An electron and two charges in a hard spheroid

Let r₁ and r₂ be the distances from z = −0.25 and z = 0.25 on the axis. An electron is kept to r₁ + r₂ < 1, with ψ = 0 on the boundary and H = −½∇² + 1/r₁ − 2/r₂, in effective atomic units. Enclose E, the lowest level with L_z = 0, in the 3D continuum.

Bounds are rounded outwards (lower ones down, upper ones up), as are the least and greatest ratios before they are added. Gaps come from the printed numbers.

Removing the wall and the repulsion gives E ≥ −2.

With ξ, η = (r₁ ± r₂)/0.5 and ψ = f(ξ)g(η), 2r₁r₂(H − ε)ψ/ψ = α(ξ) + β(η), where
  αf = (1 − ξ²)f″ − 2ξf′ − (0.125εξ² + ½ξ)f,
  βg = (η² − 1)g″ + 2ηg′ + (0.125εη² − 1.5η)g.
For positive f and g that vanish at the wall, min α + min β ≥ 0 proves E ≥ ε, and max α + max β ≤ 0 proves E ≤ ε, since (H − ε)ψ/ψ then has one sign (Barta). Put ξ = 1 + t in f and η = 1 − 2t in g, with derivatives in t from now on. When a quotient's numerator and denominator are expanded in t^j(1 − t)^(n − j), it is a weighted mean of the ratios of their coefficients.

At ε = 18.4:
  αf = −(2t + t²)f″ − (2 + 2t)f′ − (2.8 + 5.1t + 2.3t²)f, and a finite α needs f″(1) = −(4/3)f′(1),
  f = (1 − t)(41 − 8t − 8t² + 2t³) = 41 − 49t + 10t³ − 2t⁴,
  α = (−16.8 + 9.3t − 15.1t² + 13.6t³ + 8.2t⁴ − 4.6t⁵)/(41 − 8t − 8t² + 2t³),
  with ratios −16.8/41 ≈ −0.4098, −74.7/197 ≈ −0.3792, −145.9/370 ≈ −0.3943, −143.9/340 ≈ −0.4232, −56.7/153 ≈ −0.3706, −5.4/27 ≈ −0.2000.
  βg = −(t − t²)g″ − (1 − 2t)g′ + (0.8 − 6.2t + 9.2t²)g,
  g = 19 + 7t − 27t² − 3t³ + 14t⁴ − 4t⁵,
  β = (8.2 + 9.8t − 25.2t² − 30.6t³ + 161.4t⁴ − 237.6t⁵ + 153.6t⁶ − 36.8t⁷)/(19 + 7t − 27t² − 3t³ + 14t⁴ − 4t⁵),
  with ratios 8.2/19 ≈ 0.4316, 67.2/140 ≈ 0.4800, 205.8/414 ≈ 0.4971, 277.4/632 ≈ 0.4389, 270/537 ≈ 0.5028, 130.2/254 ≈ 0.5126, 30.4/62 ≈ 0.4903, 2.8/6 ≈ 0.4667.
Since −0.424 + 0.431 > 0, E ≥ 18.4.

At ε = 21:
  αf = −(2t + t²)f″ − (2 + 2t)f′ − (3.125 + 5.75t + 2.625t²)f,
  f = (1 − t)(9 − t − 3t² + t³) = 9 − 10t − 2t² + 4t³ − t⁴,
  α = (−8.125 + 7.375t − 12.5t² − 3.25t³ + 2.125t⁴ − 2.625t⁵)/(9 − t − 3t² + t³),
  with ratios −8.125/9 ≈ −0.903, −33.25/44 ≈ −0.756, −64.25/83 ≈ −0.774, −77.75/76 ≈ −1.023, −53/34 ≈ −1.559, −17/6 ≈ −2.833.
  βg = −(t − t²)g″ − (1 − 2t)g′ + (1.125 − 7.5t + 10.5t²)g,
  g = 6 + 3t − 7t² − 6t³ + 8t⁴ − 2t⁵,
  β = (3.75 − 7.625t + 44.625t² − 122.75t³ + 190.5t⁴ − 185.25t⁵ + 99t⁶ − 21t⁷)/(6 + 3t − 7t² − 6t³ + 8t⁴ − 2t⁵),
  with ratios 3.75/6 ≈ 0.625, 18.625/45 ≈ 0.414, 77.625/137 ≈ 0.567, 117.25/214 ≈ 0.548, 124.5/184 ≈ 0.677, 60.375/87 ≈ 0.694, 12.625/21 ≈ 0.601, 1.25/2 ≈ 0.625.
Since −0.75 + 0.70 < 0, E ≤ 21.

Polynomials fitted to flatten α and β do better, and are checked exactly. Numerical solutions guide the fits and each ε. The ranges are taken at ε ≈ E, and gaps are relative to the rise 20.9 above the free level for charge 2. Degree 2 gave no enclosure.
degree | range of α | range of β | lower | upper | relative gap | seconds
3 | 0.63 | 0.12 | 16.3 | 22.8 | 0.31 | 0.2
4 | 0.030 | 0.045 | 18.62 | 19.16 | 0.026 | 0.2
6 | 1.0e-4 | 9.0e-4 | 18.8980 | 18.9048 | 3.3e-4 | 0.2
8 | 7.2e-7 | 9.5e-6 | 18.901265 | 18.901334 | 3.3e-6 | 0.2
11 | 5.4e-10 | 3.3e-10 | 18.9013000537 | 18.9013000596 | 2.8e-10 | 0.2
α and β approach the separation constants −0.4925 and 0.4925 (uncertified).

Scaling the wall and both foci together:
focus's z | lower | upper
0.175 | 42.3991 | 42.3992
0.225 | 24.1456 | 24.1457
0.25 | 18.9013 | 18.9014
0.35 | 8.1341 | 8.1342